Counting the levels of BLi⁷⁺ under −25/18 at R = 1.2

An electron in ℝ³ has H = −½Δ − 5/r_A − 3/r_B in atomic units, with A and B fixed 1.2 apart. How many states, not counting spin, lie below E = −25/18?

Intervals for energies are rounded outwards (lower ends down, upper ends up). The percentage comes from the printed numbers.

The united atom, of charge 8, has n < 24/5 there, or 1 + 4 + 9 + 16 = 30 states. The classical phase space holds 35.3. None of this is a proof.

With ξ = (r_A+r_B)/1.2, η = (r_B−r_A)/1.2 and axial angular momentum ±m, 2r_Ar_B(H + 25/18) splits into
X = −∂(ξ²−1)∂ + m²/(ξ²−1) + (ξ²−1) − 9.6ξ and Y = −∂(1−η²)∂ + m²/(1−η²) + (1−η²) − 2.4η.
Its positive prefactor keeps the number of negative directions, so each pair of eigenvalues with αᵢ + βⱼ < 0 is one level under −25/18, whose united-atom name has l = j+m and n = i+l+1. On Laguerre and Legendre series X and Y are diagonal plus squares. Dropping all squares gives αᵢ ≥ 2(2i+m+1) − m²/4 − 27.84 and βⱼ ≥ l(l+1) − 2.4. Keeping the squares among the first N and L coefficients raises these floors, and setting the other coefficients to zero gives ceilings. That brackets the number of levels at each m:
N | L | m=0 | m=1 | m=2 | m=3 | m≥4 | states | time
0 | 0 | 0–29 | 0–19 | 0–11 | 0–6 | 0–2 | 0–105 | 1 ms
2 | 3 | 6–26 | 5–15 | 3–8 | 1–2 | 0 | 24–76 | 20 ms
3 | 5 | 9–20 | 6–11 | 3–5 | 1 | 0 | 29–54 | 10 ms
4 | 7 | 11–17 | 6–9 | 3–4 | 1 | 0 | 31–45 | 10 ms
5 | 9 | 11–14 | 6–7 | 3 | 1 | 0 | 31–36 | 10 ms
6 | 12 | 11–12 | 6 | 3 | 1 | 0 | 31–32 | 20 ms
8 | 16 | 11 | 6 | 3 | 1 | 0 | 31 | 20 ms

Here are the eigenvalues, each certified to a unit in its last place, and the last β with which each α has a negative sum. All of them grow with m, so the first empty m ends the list.
m = 0: α = −19.40, −12.38, −7.37, −1.12, 7.18, …; β = −0.22, 2.91, 6.61, 12.55, 20.53, …. −19.40 pairs up to 12.55 (1sσ to 4fσ); −12.38 pairs up to 6.61 (2sσ to 4dσ); −7.37 pairs up to 6.61 (3sσ to 5dσ); −1.12 pairs up to −0.22 (4sσ).
m = 1: α = −19.3, −11.9, −5.3, 2.3, …; β = 2.5, 6.7, 12.6, 20.6, …. −19.3 pairs up to 12.6 (2pπ to 4fπ); −11.9 pairs up to 6.7 (3pπ, 4dπ); −5.3 pairs up to 2.5 (4pπ).
m = 2: α = −19.0, −11.0, −3.2, …; β = 6.7, 12.7, 20.6, …. −19.0 pairs up to 12.7 (3dδ, 4fδ); −11.0 pairs up to 6.7 (4dδ).
m = 3: α = −18.6, −9.9, …; β = 12.8, 20.7, …. −18.6 pairs up to 12.8 (4fφ).
m = 4: α = −18.1, …; β = 20.9, …. No sum is negative.
That makes exactly 11 + 2×(6 + 3 + 1) = 31 states.

Compared with the united atom, 5dσ has sunk below −25/18. As 31 > 30, merging the nuclei, which does bound the ground state from below, fails for excited ones. The last level in is 5dσ, in [−1.479, −1.478], and the first out is 5fσ, in [−1.372, −1.371]. Phase space was 14% too high.

At R = 2.4, X's last terms become 4(ξ²−1) − 19.2ξ, and Y's 4(1−η²) − 4.8η.
m = 0: α = −23.0, −16.7, −8.8, 2.1, …; β = −0.6, 5.3, 8.4, 14.2, 22.1, 32.1, …. −23.0 pairs up to 22.1 (1sσ to 5gσ); −16.7 pairs up to 14.2 (2sσ to 5fσ); −8.8 pairs up to 8.4 (3sσ to 5dσ).
m = 1: α = −22.34, −14.08, −4.17, 7.99, …; β = 3.72, 8.76, 14.35, 22.22, 32.15, …. −22.34 pairs up to 22.22 (2pπ to 5gπ); −14.08 pairs up to 8.76 (3pπ, 4dπ); −4.17 pairs up to 3.72 (4pπ).
m = 2: α = −21.2, −11.3, 0.2, …; β = 8.7, 14.7, 22.5, …. −21.2 pairs up to 14.7 (3dδ, 4fδ); −11.3 pairs up to 8.7 (4dδ).
m = 3: α = −19.6, −8.3, …; β = 15.2, 22.9, …. −19.6 pairs up to 15.2 (4fφ).
m = 4: α = −17.9, …; β = 23.4, …. No sum is negative.
That makes exactly 12 + 2×(7 + 3 + 1) = 34 states. From R = 1.2, the list gains 5gπ, 5gσ and 5fσ but loses 4sσ.